Ternary alloy on the fcc lattice: how to share the energy among clusters

The infinite fcc lattice consists of the integer points (x, y, z) with x + y + z even, with metric R² = x² + y² + z². Each site holds an atom X, Y or Z. An X or Y has the energy −μ, and a pair of them has V, labelled by its symmetry class and species. Z has no energy.

class | R² | example | pairs per site
1 | 2 | (0,0,0) to (1,1,0) | 6
2 | 4 | (0,0,0) to (2,0,0) | 3

Bound the ground-state energy per site, E₀, for (V₁_XX, V₁_YY, V₁_XY, V₂_XX, V₂_YY, V₂_XY, μ_X, μ_Y) = (4, 2, 2, −1, −1, −2, 12, 11), (3, 2, 2, 1, 1, 1, 10, 10) and (3, 2, −1, 2, −2, 2, 10, 8).

With θ and P the fractions of sites and of ordered pairs that hold those species, the energy per site is E = 6V₁_XX P₁_XX + 6V₁_YY P₁_YY + 12V₁_XY P₁_XY + 3V₂_XX P₂_XX + 3V₂_YY P₂_YY + 6V₂_XY P₂_XY − μ_X θ_X − μ_Y θ_Y. If a cluster's energy ε averages to E over its symmetry images, then E₀ ≥ min ε. Equal shares divide each coefficient by the number of such terms in the cluster. Optimized shares, from a linear program, move weight between terms that are congruent under the lattice's symmetries. Consistent marginals also allow differences of congruent products that are not in H, which average to zero too. Every bound is checked exactly on all states. The clusters need not be nested, and a site's letter also stands for its value.

sites | cluster | terms in θ_X, θ_Y, P₁_XX, P₁_YY, P₁_XY, P₂_XX, P₂_YY, P₂_XY | states up to symmetry
4 | a (1,−1,0), b (0,0,0), c (2,0,0), d (1,1,0) | 4, 4, 4, 4, 8, 2, 2, 4 | 21
6 | a (1,0,−1), b (1,−1,0), c (0,0,0), d (2,0,0), e (1,1,0), f (1,0,1) | 6, 6, 12, 12, 24, 3, 3, 6 | 56
7 | a (1,0,−1), b (1,−1,0), c (0,0,0), d (2,0,0), e (1,1,0), f (1,0,1), g (0,1,1) | 7, 7, 15, 15, 30, 3, 3, 6 | 495

The 4-site cluster can be checked by hand. The table below lists its states up to symmetry, with their sums of the terms in θ_X, θ_Y, P₁_XX, P₁_YY, P₁_XY, P₂_XX, P₂_YY, P₂_XY, and their energies.
For (4, 2, 2, −1, −1, −2, 12, 11), equal shares for (θ_X, θ_Y, P₁_XX, P₁_YY, P₁_XY, P₂_XX, P₂_YY, P₂_XY) are (−3, −11/4, 6, 3, 3, −3/2, −3/2, −3), which gives ε₁ ≥ −35/4.
For (3, 2, 2, 1, 1, 1, 10, 10), equal shares are (−5/2, −5/2, 9/2, 3, 3, 3/2, 3/2, 3/2), which gives ε₂ ≥ −7/2.
For (3, 2, −1, 2, −2, 2, 10, 8), equal shares are (−5/2, −2, 9/2, 3, −3/2, 3, −3, 3), which gives ε₃ ≥ −15.

abcd | sums of its terms | 4ε₁ | 2ε₂ | 2ε₃
ZZZZ | 0, 0, 0, 0, 0, 0, 0, 0 | 0 | 0 | 0
ZZZX | 1, 0, 0, 0, 0, 0, 0, 0 | −12 | −5 | −5
ZZZY | 0, 1, 0, 0, 0, 0, 0, 0 | −11 | −5 | −4
ZZXX | 2, 0, 1, 0, 0, 0, 0, 0 | 0 | −1 | −1
ZZXY | 1, 1, 0, 0, 1, 0, 0, 0 | −11 | −4 | −12
ZZYY | 0, 2, 0, 1, 0, 0, 0, 0 | −10 | −4 | −2
ZXXZ | 2, 0, 0, 0, 0, 1, 0, 0 | −30 | −7 | −4
ZXXX | 3, 0, 2, 0, 0, 1, 0, 0 | 6 | 6 | 9
ZXXY | 2, 1, 0, 0, 2, 1, 0, 0 | −17 | 0 | −14
ZXYZ | 1, 1, 0, 0, 0, 0, 0, 1 | −35 | −7 | −3
ZXYX | 2, 1, 1, 0, 1, 0, 0, 1 | −11 | 3 | −2
ZXYY | 1, 2, 0, 1, 1, 0, 0, 1 | −22 | 0 | −4
ZYYZ | 0, 2, 0, 0, 0, 0, 1, 0 | −28 | −7 | −14
ZYYX | 1, 2, 0, 0, 2, 0, 1, 0 | −16 | 0 | −25
ZYYY | 0, 3, 0, 2, 0, 0, 1, 0 | −15 | 0 | −6
XXXX | 4, 0, 4, 0, 0, 2, 0, 0 | 36 | 22 | 28
XXXY | 3, 1, 2, 0, 2, 1, 0, 1 | 7 | 16 | 5
XXYY | 2, 2, 1, 1, 2, 0, 0, 2 | −10 | 13 | 3
XYYX | 2, 2, 0, 0, 4, 1, 1, 0 | −10 | 10 | −30
XYYY | 1, 3, 0, 2, 2, 0, 1, 1 | −15 | 10 | −11
YYYY | 0, 4, 0, 4, 0, 0, 2, 0 | −8 | 10 | −4

For (4, 2, 2, −1, −1, −2, 12, 11), take species Y at (0,0,0); species X at (0,2,0); otherwise species Z, with periods (1,0,1), (1,2,−1), (−1,2,1) (4-site cell). Its moments (θ_X, θ_Y, P₁_XX, P₁_YY, P₁_XY, P₂_XX, P₂_YY, P₂_XY) are (1/4, 1/4, 1/24, 1/24, 1/24, 0, 0, 1/4), so E₀ ≤ −25/4. The table gives a lowest state of each cluster under equal shares, and its lower bounds. Gaps, in brackets, are relative to the ordering energy (a uniformly random configuration’s energy minus this one’s), −3 + 25/4 = 13/4. Consistent marginals gain nothing over optimized shares on these clusters. An entry “same” repeats the bound to its left.

sites | lowest state | equal | optimized
4 | ZXYZ | −35/4 (77%) | same
6 | ZXXYYZ | −20/3 (13%) | same
7 | ZXYXYZX | −234/35 (13%) | −25/4

So E₀ = −25/4. On 7 sites equal shares pick ZXYXYZX, which, averaged over the cluster's symmetries, gives ⟨cʸgˣ⟩ = 2/3 but ⟨cˣgʸ⟩ = 0 (aˣ is 1 if a holds X, and otherwise 0), although these are congruent.

For (3, 2, 2, 1, 1, 1, 10, 10), take species Y where 3x + 5y − z ≡ 0, 4 mod 12; otherwise species Z (6-site cell). Its moments are (0, 1/3, 0, 1/12, 0, 0, 0, 0), so E₀ ≤ −7/3. Gaps, in brackets, are relative to the ordering energy, 2/3 + 7/3 = 3. Consistent marginals gain nothing over optimized shares on these clusters.

sites | lowest state | equal | optimized
4 | ZXXZ | −7/2 (39%) | same
6 | ZZZZXY | −7/3 | same
7 | ZXZYZZX | −122/35 (38%) | −7/3

So E₀ = −7/3. On 7 sites equal shares pick ZXZYZZX, which gives ⟨cˣ⟩ = 0 but ⟨gˣ⟩ = 1.

For (3, 2, −1, 2, −2, 2, 10, 8), take species Z at (0,0,0); species X at (1,0,1), (0,0,2), (1,0,3); otherwise species Y, with periods (2,2,0), (2,0,2), (0,2,2) (8-site cell). Its moments are (3/8, 1/2, 1/12, 1/6, 1/4, 1/4, 1/2, 0), so E₀ ≤ −35/4. Gaps, in brackets, are relative to the ordering energy, −8/3 + 35/4 = 73/12.

sites | lowest state | equal | optimized | marginals
4 | XYYX | −15 (103%) | same | same
6 | XYYYYX | −32/3 (32%) | same | same
7 | XYYYYZX | −372/35 (31%) | −89/10 (2.5%) | −35/4

So E₀ = −35/4. On 7 sites equal shares pick XYYYYZX, which gives ⟨aˣ⟩ = 1/3 but ⟨gˣ⟩ = 1.

The linear programs for the two largest clusters took 0.03 s on 6 sites and 0.2 s on 7 sites.